A quantum dot of eleven unit cubes in three layers

Layer 1:
· · · ·
A · · B
· · · ·

Layer 2:
· · C ·
D · E F
G H I J

Layer 3:
· · · ·
· · · ·
· K · ·

Layers are stacked along z, with x to the right and y up the page. Bound the lowest eigenvalue λ of the continuum −∇² in the union of A to K, with ψ = 0 on its surface. Then bound the probabilities of some well-occupied cubes.

Bounds, including those on probabilities, are rounded outwards (lower ones down, upper ones up). Gaps and the probabilities' ranges come from the printed bounds.

Enlarging the dot lowers λ, so the enclosing 4×3×3 box gives λ ≥ π²(1/16 + 1/9 + 1/9) ≥ 2.810. The ball of the same volume 11, with a radius just under 1.3797, lies lower too (Faber–Krahn), so λ ≥ π²/1.3797² ≥ 5.184. Along a wall-to-wall chord of length ℓ, the kinetic energy is at least π²/ℓ² per unit probability. Summed over the axis-parallel chords through a point, 1/ℓ² is 1/4 + 1/4 + 1/4 = 3/4 in F; 1/16 + 1/9 + 1 = 169/144 in I; 1/16 + 1/4 + 1 = 21/16 in G, H and J; 1/9 + 1/4 + 1 = 49/36 in E; 1/4 + 1/4 + 1 = 3/2 in D; 1/9 + 1 + 1 = 19/9 in C; and no less in A, B and K. So λ ≥ 3π²/4 ≥ 7.402.

A plane section, which costs at least its own lowest level (certified separately), can replace two of the chords. Each cube then pays for its section and for the chord normal to it.

normal | sections and their lower bounds | a cheapest cube | λ ≥
x | ADG, BFJ 9.58; CEI 10.96; HK 12.33 | G: 9.58 + π²/16 | 10.19
y | GHIJK 8.03; BEF 9.58; AD 12.33; C 19.73 | I: 8.03 + π²/9 | 9.12
z | CDEFGHIJ 4.47; A, B, K 19.73 | D: 4.47 + π²/4 | 6.93

The inscribed 2×2×1 box EFIJ gives λ ≤ 3π²/2 ≤ 14.81. A better trial state mixes the normalized ground states of four boxes, each extended by zero: u₁ on EFIJ (2×2×1, level 14.81), u₂ on GHIJ (4×1×1, level 20.36), u₃ on CEI (1×3×1, level 20.84) and u₄ on BF (1×1×2, level 22.21). Where they overlap, (∫uᵢuⱼ, ∫∇uᵢ·∇uⱼ) is (0.360, 4.67) for u₁u₂; (0.486, 6.54) for u₁u₃; (0.216, 1.61) for u₁u₄; (0.207, 2.41) for u₂u₃. These are rounded to the safe side, and ψ = 10u₁ + u₂ + u₃ + 2u₄ has ∫ψ² ≥ 131.974 and ∫|∇ψ|² ≤ 1904.46, so λ ≤ 14.44.

Hersch's method gives each shared face its own number p, and adds p∫ψ² over that face to the energy on one side and −p∫ψ² on the other, which changes nothing in total. Each cube then separates into intervals with these Robin coefficients at their ends (∞ at walls), and λ is at least the lowest cube's level. The table gives each interval's two coefficients and its ground state, with rounded constants and coordinates measured within the cube, and adds up the exact levels, each rounded down.

cube | x ends: ground state | y | z | level ≥
A | (∞, ∞): sin(πx) | (∞, ∞): sin(πy) | (∞, −2.6): sinh(2.57z) | 9.86 + 9.86 − 6.61 = 13.11
B | (∞, ∞): sin(πx) | (∞, ∞): sin(πy) | (∞, −2.6): sinh(2.57z) | 9.86 + 9.86 − 6.61 = 13.11
C | (∞, ∞): sin(πx) | (−2.6, ∞): sinh(2.57(1−y)) | (∞, ∞): sin(πz) | 9.86 − 6.61 + 9.86 = 13.11
D | (∞, ∞): sin(πx) | (−1.7, ∞): sinh(1.55(1−y)) | (2.6, ∞): sin(2.40(1−z)) | 9.86 − 2.42 + 5.74 = 13.18
E | (∞, −0.3): sin(1.35x) | (0, 2.6): cos(1.15y) | (∞, ∞): sin(πz) | 1.82 + 1.33 + 9.86 = 13.01
F | (0.3, ∞): sin(1.74(1−x)) | (1, ∞): sin(2.03(1−y)) | (2.6, ∞): sin(2.40(1−z)) | 3.03 + 4.11 + 5.74 = 12.88
G | (∞, −1.5): sinh(1.29x) | (∞, 1.7): sin(2.22y) | (∞, ∞): sin(πz) | −1.66 + 4.94 + 9.86 = 13.14
H | (1.5, −1.6): cosh(1.60x + 1.7) | (∞, ∞): sin(πy) | (∞, 2.6): sin(2.40z) | −2.58 + 9.86 + 5.74 = 13.02
I | (1.6, −0.3): sin(0.752x + 0.44) | (∞, 0): sin(πy/2) | (∞, ∞): sin(πz) | 0.56 + 2.46 + 9.86 = 12.88
J | (0.3, ∞): sin(1.74(1−x)) | (∞, −1): y | (∞, ∞): sin(πz) | 3.03 + 9.86 = 12.89
K | (∞, ∞): sin(πx) | (∞, ∞): sin(πy) | (−2.6, ∞): sinh(2.57(1−z)) | 9.86 + 9.86 − 6.61 = 13.11

Hence λ ≥ 12.88, set by F and I, which beats the planes' 10.19. Subdividing tightens this. Each row below uses the optimal p on its grid for the lower bound, and Rayleigh–Ritz with piecewise triquadratic functions for the upper one. Graded parts grow as 1:3:5 from both ends.

parts per side | numbers p | functions | lower | upper | gap/upper | time
1 | 11 | 23 | 12.95 | 14.06 | 7.9% | 10 ms
2 equal | 176 | 399 | 13.19 | 13.85 | 4.8% | 30 ms
4 equal | 1760 | 4319 | 13.45 | 13.75 | 2.2% | 0.3 s
4 graded | 1760 | 4319 | 13.53 | 13.73 | 1.5% | 0.3 s
6 graded | 6336 | 15983 | 13.615 | 13.711 | 0.70% | 2.0 s

Add a potential ±v where the ground state has probability P. As a trial state it gives λ(±v) ≤ λ ± vP, so with λ ≤ 13.711, Hersch's lower bounds on λ(+v) and λ(−v) confine P.

place | v | λ(+v) ≥ | λ(−v) ≥ | proved range of P | best trial state
F | 2 | 14.101 | 12.792 | 19.5% to 46.0% | 31.8%
E | 2 | 13.979 | 12.956 | 13.4% to 37.8% | 25.4%
I | 2 | 13.869 | 13.061 | 7.9% to 32.5% | 20.5%